Ten neutrons in the 0k17/2 shell with pairing and a quadrupole force: bounds on the ground state

Ten neutrons occupy one j = 17/2 orbit, a finite basis of 18 states. In MeV,
H = −1.5 n₀ − 0.89 n₂ − 0.65 n₄ − 0.32 n₆ + 0.04 n₈ + 0.35 n₁₀ + 0.5 n₁₂ + 0.37 n₁₄ − 0.21 n₁₆,
where n_J counts the pairs of angular momentum J = 0, 2, …, 16. The pair energies are those of a quadrupole–quadrupole attraction, rounded, with a further 0.5 MeV of attraction for J = 0. Bound E, the lowest of the 1,514 levels with any total spin I.

Bounds are rounded outwards (lower ones down, upper ones up), and the certificate's collected terms down. Gaps and percentages come from the printed numbers.

⟨H⟩ depends only on the mean n_J ≥ 0, so minimizing it under any conditions that every state obeys bounds E from below. There are 10·9/2 = 45 pairs, so E ≥ 45·(−1.5) = −67.5. That minimum has n₀ = 45.

The square of the rank-k multipole operator (k = 1, …, 17) can't be negative. Recoupled into pairs, it is G_k = 10 + 2 Σ R_k(J) n_J ≥ 0, with R_k(J) = −18{17/2 17/2 J; 17/2 17/2 k} (a 6j symbol). The eight holes form pairs too. In a channel of w = 2J + 1 states, reordering the operators counts h_J = n_J + w(1 − 2·10/18) ≥ 0 of them, so n₀ ≥ 1/9, n₂ ≥ 5/9, n₄ ≥ 1, n₆ ≥ 13/9, n₈ ≥ 17/9, n₁₀ ≥ 7/3, n₁₂ ≥ 25/9, n₁₄ ≥ 29/9 and n₁₆ ≥ 11/3. With v particles unpaired (the seniority), the quasi-spin Casimir gives n₀ = (10 − v)(10 − v)/36. The levels divide into 1 with v = 0, 8 with v = 2, 117 with v = 4, 550 with v = 6 and 838 with v = 8, so n₀ ≤ 25/9.

Of these 27 inequalities the minimum violates 18. Each step imposes the violated one that raises the bound most. Only the closest runners-up are named, and bounds come from the unrounded minima.
1. G₁₇ ≈ 10 − 2 n₀ − 1.4316 n₂ − 0.6507 n₄ − 0.1839 n₆ − 0.0311 n₈ − 0.003 n₁₀ − 0.0001 n₁₂ − 3×10⁻⁶ n₁₄ − 2×10⁻⁸ n₁₆ is −80 there. Imposing G₁₇ ≥ 0 gives E ≥ −16.22, at n₄ ≈ 15.37 and n₁₆ ≈ 29.63. In its place, G₃ (which was −80) would give −24.98, G₁ (which was −80) would give −36.87 and G₅ (which was −80) would give −39.41.
2. G₄ = 10 + (14212 n₀ + 9229 n₂ + 763 n₄ − 5474 n₆ − 5126 n₈ + 935 n₁₀ + 5489 n₁₂ + 440 n₁₄ − 6256 n₁₆)/7106 is −14.4 there. Imposing G₄ ≥ 0 gives E ≥ −10.01, at n₄ ≈ 15.37, n₁₂ ≈ 8.74 and n₁₆ ≈ 20.90. In its place, G₆ (which was −23) would give −14.04, n₁₂ ≥ 25/9 would give −14.24 and n₁₄ ≥ 29/9 would give −14.35.
3. G₆ ≈ 10 + 2 n₀ + 0.6347 n₂ − 0.7703 n₄ − 0.4437 n₆ + 0.6201 n₈ + 0.2212 n₁₀ − 0.6705 n₁₂ + 0.518 n₁₄ − 0.7248 n₁₆ is −22.8 there. Imposing G₆ ≥ 0 gives E ≥ −8.16, at n₀ ≈ 4.99, n₁₀ ≈ 9.34, n₁₂ ≈ 3.51 and n₁₆ ≈ 27.16. In its place, G₃ (which was −9.2) would give −8.98.
4. G₅ ≈ 10 − 2 n₀ − 0.983 n₂ + 0.4206 n₄ + 0.8345 n₆ + 0.0042 n₈ − 0.7209 n₁₀ − 0.0181 n₁₂ + 0.707 n₁₄ − 0.9303 n₁₆ is −32.0 there. Imposing G₅ ≥ 0 gives E ≥ −7.37, at n₀ ≈ 3.99, n₆ ≈ 10.95, n₁₂ ≈ 6.42, n₁₄ ≈ 6.69 and n₁₆ ≈ 16.95. In its place, n₀ ≤ 25/9 would give −7.54.
5. G₃ = 10 − (9044 n₀ + 7091 n₂ + 3241 n₄ − 994 n₆ − 3766 n₈ − 3595 n₁₀ − 329 n₁₂ + 3640 n₁₄ + 1904 n₁₆)/4522 is −7.63 there. Imposing G₃ ≥ 0 gives E ≥ −7.21, at n₀ ≈ 3.76, n₆ ≈ 13.38, n₁₀ ≈ 3.93, n₁₂ ≈ 5.97, n₁₄ ≈ 3.67 and n₁₆ ≈ 14.29. In its place, n₂ ≥ 5/9 would give −7.24.
6. Imposing n₂ ≥ 5/9 gives E ≥ −7.07, at n₀ ≈ 3.38, n₂ = 5/9, n₆ ≈ 13.19, n₁₀ ≈ 4.19, n₁₂ ≈ 5.71, n₁₄ ≈ 3.75 and n₁₆ ≈ 14.22. In its place, G₁₅ (which was −6.7) would give −7.08.
7. G₁₅ ≈ 10 − 2 n₀ + 0.2848 n₂ + 0.6496 n₄ − 0.6249 n₆ − 0.6388 n₈ − 0.1798 n₁₀ − 0.0196 n₁₂ − 0.0008 n₁₄ − 7×10⁻⁶ n₁₆ is −5.7 there. Imposing G₁₅ ≥ 0 gives E ≥ −6.96, at n₀ ≈ 2.480, n₂ = 5/9, n₄ ≈ 3.655, n₆ ≈ 10.030, n₁₀ ≈ 6.889, n₁₂ ≈ 3.151, n₁₄ ≈ 4.636 and n₁₆ ≈ 13.603. In its place, n₀ ≤ 25/9 would give −7.00.
8. G₉ = 10 − (222870 n₀ − 47265 n₂ − 38985 n₄ + 72885 n₆ − 66921 n₈ + 48371 n₁₀ − 43813 n₁₂ + 78416 n₁₄ + 11084 n₁₆)/111435 is −6.37 there. Imposing G₉ ≥ 0 gives E ≥ −6.94, at n₀ ≈ 2.48, n₂ = 5/9, n₄ ≈ 4.11, n₆ ≈ 7.90, n₈ ≈ 3.44, n₁₀ ≈ 3.52, n₁₂ ≈ 5.18, n₁₄ ≈ 3.89 and n₁₆ ≈ 13.93. In its place, G₁ (which was −0.49) would give −6.95.
9. G₇ ≈ 10 − 2 n₀ − 0.2706 n₂ + 0.8762 n₄ − 0.1587 n₆ − 0.5775 n₈ + 0.556 n₁₀ − 0.1241 n₁₂ − 0.1484 n₁₄ − 0.4522 n₁₆ is −0.31 there. Imposing G₇ ≥ 0 gives E ≥ −6.94, at n₀ ≈ 2.447, n₂ = 5/9, n₄ ≈ 4.234, n₆ ≈ 7.817, n₈ ≈ 3.394, n₁₀ ≈ 3.656, n₁₂ ≈ 5.063, n₁₄ ≈ 3.934 and n₁₆ ≈ 13.899.
10. G₁ = 10 − (646 n₀ + 622 n₂ + 566 n₄ + 478 n₆ + 358 n₈ + 206 n₁₀ + 22 n₁₂ − 194 n₁₄ − 442 n₁₆)/323 is −0.0071 there. Imposing G₁ ≥ 0 gives E ≥ −6.94, at n₀ ≈ 2.45, n₂ = 5/9, n₄ ≈ 4.23, n₆ ≈ 7.82, n₈ ≈ 3.39, n₁₀ ≈ 3.66, n₁₂ ≈ 5.06, n₁₄ ≈ 3.94 and n₁₆ ≈ 13.90.
Now all 27 hold, and G₁₇ and G₁₅ are no longer tight. For a certificate, subtract the conditions with rounded multipliers, collect terms, and give all 45 pairs the lowest coefficient:
H ≥ H − 0.3996 G₄ − 0.1323 G₆ − 0.3331 G₅ − 0.5555 G₃ − 0.2263 h₂ − 0.02309 G₉ − 0.104 G₇ − 0.4047 G₁
≥ −19.3972 + 0.2769 n₀ + 0.2769 n₂ + 0.2769 n₄ + 0.2769 n₆ + 0.2769 n₈ + 0.2769 n₁₀ + 0.2770 n₁₂ + 0.2770 n₁₄ + 0.2769 n₁₆
≥ −19.3972 + 45·0.2769 ≥ −6.94.
Leaving out one group at a time, the linear program falls to −23.98 without the odd-rank G_k, to −9.37 without the even-rank G_k and to −7.06 without the hole pairs, and can spare seniority.

Trial states in this sector bound E from above. The one of seniority 0, with n_J ≈ 2.78, 1.39, 2.50, 3.61, 4.72, 5.83, 6.94, 8.06, 9.17, gives E ≤ −1.42. The best vector in 1,514 determinants (70 ms), with n_J ≈ 1.95, 1.15, 4.11, 4.53, 4.94, 5.06, 5.41, 6.99, 10.87, gives E ≤ −3.08. The best vector's excess of 3.86 MeV over −6.94 comes from the certificate's terms (multiplier times value in the unrounded state), led by 0.3996·4.49 for G₄ (46%), 0.1323·5.75 for G₆ (20%), 0.3331·1.58 for G₅ (14%), 0.5555·0.674 for G₃ (10%) and 0.104·2.01 for G₇ (5%).

For O of the form a†a†a† (T1) or a†a†a (T2), the three-body terms of O†O + OO† ≥ 0 cancel, which leaves 46 matrix conditions on the n_J, of size ≤ 9. Step 10 violates 33, above all T2 at rank 11/2. That one implies 12 n₀ + 17 n₂ + 13 n₄ + 8 n₆ + 17 n₈ + 12 n₁₀ + 2 n₁₂ + 82 n₁₄ − 71 n₁₆ ≥ 0, where step 10 has −396, and this cut alone gives −5.63. With all 46, a minimum (uncertified) has n_J ≈ 1.84, 0.99, 4.64, 4.43, 5.18, 4.85, 5.00, 6.86, 11.21.
conditions | E ≥ | gap | time
sum rules | −67.50 | 1163% | <1 ms
linear program | −6.94 | 70% | 4 ms
+ T1 | −4.19 | 20% | 40 ms
+ T2 | −3.49 | 7.4% | 0.1 s
Gaps to the upper bound are shares of the 5.54 MeV of binding below 2.46, the mean energy of all states. So −3.49 ≤ E ≤ −3.08 MeV, with the lower bound from the T2 row, whose own certificate isn't printed.

For neighbouring particle numbers, the two lower bounds and the upper one are:
neutrons | levels | linear program | + T1, T2 | E ≤
8 | 1,514 | −7.87 | −4.42 | −4.01
9 | 1,667 | −7.47 | −4.02 | −2.70
10 | 1,514 | −6.94 | −3.49 | −3.08
11 | 1,117 | −5.80 | −2.72 | −1.62
12 | 676 | −3.86 | −1.75 | −1.48
The second difference E(9) + E(11) − 2E(10) is therefore between −0.58 and 2.66 MeV. Its sign is left open.